Cutting a C₁₂H₁₀ hydrocarbon with two pentagons into fragments: lower bounds in the Hubbard model

The molecule is C₁₂H₁₀, with the SMILES C=CC1=CC(C=C)=C2C=CC=C12. Its 12 carbons, numbered in that order, have one π orbital each, and the 13 bonds are 1–2–…–7, 8–9–10–11–12, 3–12, 5–8 and 8–12. The Hamiltonian is H = −t Σ hᵢⱼ + U Σ nᵢ↑nᵢ↓, where hᵢⱼ = Σσ (c†ᵢσ cⱼσ + h.c.) hops along a bond. Here t = 1 and U = 4, so energies are in units of t.

We bound E₀, the lowest energy of this finite lattice model with 12 π electrons, using interacting pieces of at most six atoms.

Bounds are rounded outwards (lower ones down, upper ones up, after a tiny safety margin that can shift even round values), unless marked “about”. Gaps and percentages come from the printed numbers.

From above, the best determinant found, which breaks spin symmetry with |n↑ − n↓| up to 0.87, gives −5.669 and a Lanczos vector of spin 0 over 853,776 determinants gives E₀ ≤ −7.029, with a hopping energy of −11.8. For a lower bound, put xᵢ = nᵢ − 1 and qᵢ = xᵢ²/2. Since Σxᵢ = 0, the on-site terms equal 4Σqᵢ, and any multiple μΣxᵢ can be subtracted. If H is cut into pieces, E₀ is at least the sum of their lowest eigenvalues, each taken over all electron numbers N and spins S (Anderson's bound).

Start with the bonds. Each term is shared equally among those of the 13 pieces that contain it. Here μ = 0. Like pieces share a row.

piece | how many | N, S | energy ≥
−h₁₂ + 4q₁ + 2q₂ | 2 | 2, 0 | −1.0001
−h₂₃ + 2q₂ + (4/3)q₃ | 6 | 2, 0 | −1.3334
−h₃,₁₂ + (4/3)(q₃ + q₁₂) | 3 | 2, 0 | −1.4416
−h₉,₁₀ + 2(q₉ + q₁₀) | 2 | 2, 0 | −1.2361

So E₀ ≥ −2×1.0001 − 6×1.3334 − 3×1.4416 − 2×1.2361 = −16.7976. The pieces' ground states disagree: ⟨q₂⟩ is 0.100 in {1, 2} but 0.154 in {2, 3} (the symmetry-averaged trial state has 0.099). Moving a little of a term to the piece where it contributes the higher energy raises the sum.

The next table tunes the shares, then adds a free-electron piece that spans the whole graph (its minimum is −Σ|one-electron levels|), and then lets overlapping pieces trade terms Sᵢ·Sⱼ, xᵢxⱼ and longer hops that cancel in the sum. Each entry has its own tuned μ. A piece that lies inside a larger one is dropped. A linking piece is a bond that those rings miss, with its neighbours if that makes at most six.

pieces | how many | atoms in each | equal | tuned | free piece | trades | gap/hopping energy | seconds
bonds | 13 | 2 | −16.80 | −16.64 | −12.30 | −12.30 | 45% | 1.4
stars (an atom and its neighbours) | 10 | 3–4 | −10.06 | −8.76 | −8.76 | −8.67 | 14% | 2.3
connected triples | 18 | 3 | −11.25 | −10.05 | −9.77 | −9.57 | 22% | 3.4
pentagons with linking pieces | 4 | 5 | −8.35 | −8.12 | −8.12 | −7.97 | 8.0% | 3.1
connected sets of four | 30 | 4 | −11.25 | −8.63 | −8.63 | −8.14 | 9.4% | 15
bonds with all their neighbours | 11 | 4–6 | −10.02 | −8.38 | −8.38 | −7.75 | 6.1% | 27

For the bonds with all their neighbours, the three steps remove 55%, 0% and 21% of the equal shares' gap. Without the free piece, the tuned bonds do worse than simply dropping U, which gives about −15.47.

Here is a whole certificate on the pentagons with linking pieces, with the shares from the column “trades” rounded. Here μ = 0.1. Copies are images under the symmetry (1↔7, 2↔6, 3↔5, 8↔12, 9↔11). A piece's slack is its mean in the symmetry-averaged trial state less its bound.

piece | copies | N, S | energy ≥ | slack
−(h₁₂ + h₂₃) − 0.5h₃₄ − 0.52h₃,₁₂ − 0.05h₄,₁₂ + 4(q₁ + q₂) + 3.35q₃ + 0.29q₄ + 0.96q₁₂ − 0.1(x₁ + x₂) − 0.12x₃ − 0.03x₄ − 0.06x₁₂ − 0.12x₃x₄ + 0.54x₃x₁₂ − 0.35x₄x₁₂ + 0.31S₃·S₄ + 0.22S₃·S₁₂ + 0.59S₄·S₁₂ | 2 | 4, 0 | −1.960 | 0.148
−0.5(h₃₄ + h₄₅) − 0.09(h₃₈ + h₅,₁₂) − 0.39(h₃,₁₂ + h₅₈) + 0.05(h₄₈ + h₄,₁₂) − 0.18h₈,₁₂ + 0.65(q₃ + q₅) + 3.42q₄ + 0.86(q₈ + q₁₂) + 0.02(x₃ + x₅) − 0.04x₄ − 0.02(x₈ + x₁₂) + 0.12(x₃x₄ + x₄x₅) − 0.54(x₃x₁₂ + x₅x₈) + 0.35(x₄x₈ + x₄x₁₂) + 0.09x₈x₁₂ − 0.31(S₃·S₄ + S₄·S₅) − 0.22(S₃·S₁₂ + S₅·S₈) − 0.59(S₄·S₈ + S₄·S₁₂) + 0.12S₈·S₁₂ | 1 | 5, 3/2 | −0.956 | 0.220
−0.9(h₈₉ + h₁₁,₁₂) − 0.1(h₈,₁₁ + h₉,₁₂) − 0.76h₈,₁₂ − (h₉,₁₀ + h₁₀,₁₁) + 2.18(q₈ + q₁₂) + 4(q₉ + q₁₀ + q₁₁) − 0.08(x₈ + x₁₂) − 0.1(x₉ + x₁₀ + x₁₁) − 0.09x₈x₁₂ − 0.12S₈·S₁₂ | 1 | 5, 1/2 | −2.550 | 0.305
0.09(h₃₈ + h₅,₁₂) − 0.09(h₃,₁₂ + h₅₈) − 0.1(h₈₉ + h₁₁,₁₂) + 0.1(h₈,₁₁ + h₉,₁₂) − 0.06h₈,₁₂ + 0.06(x₈ + x₁₂) | 1 | free | −0.552 | 0.126

So E₀ ≥ −2×1.960 − 0.956 − 2.550 − 0.552 = −7.978. The slacks of all copies add up to 0.947, which is this certificate's gap up to rounding, and 32% of that lies in the piece on {8, 9, 10, 11, 12}. The best entry in the table of all the cuts gives −7.75 ≤ E₀ ≤ −7.029.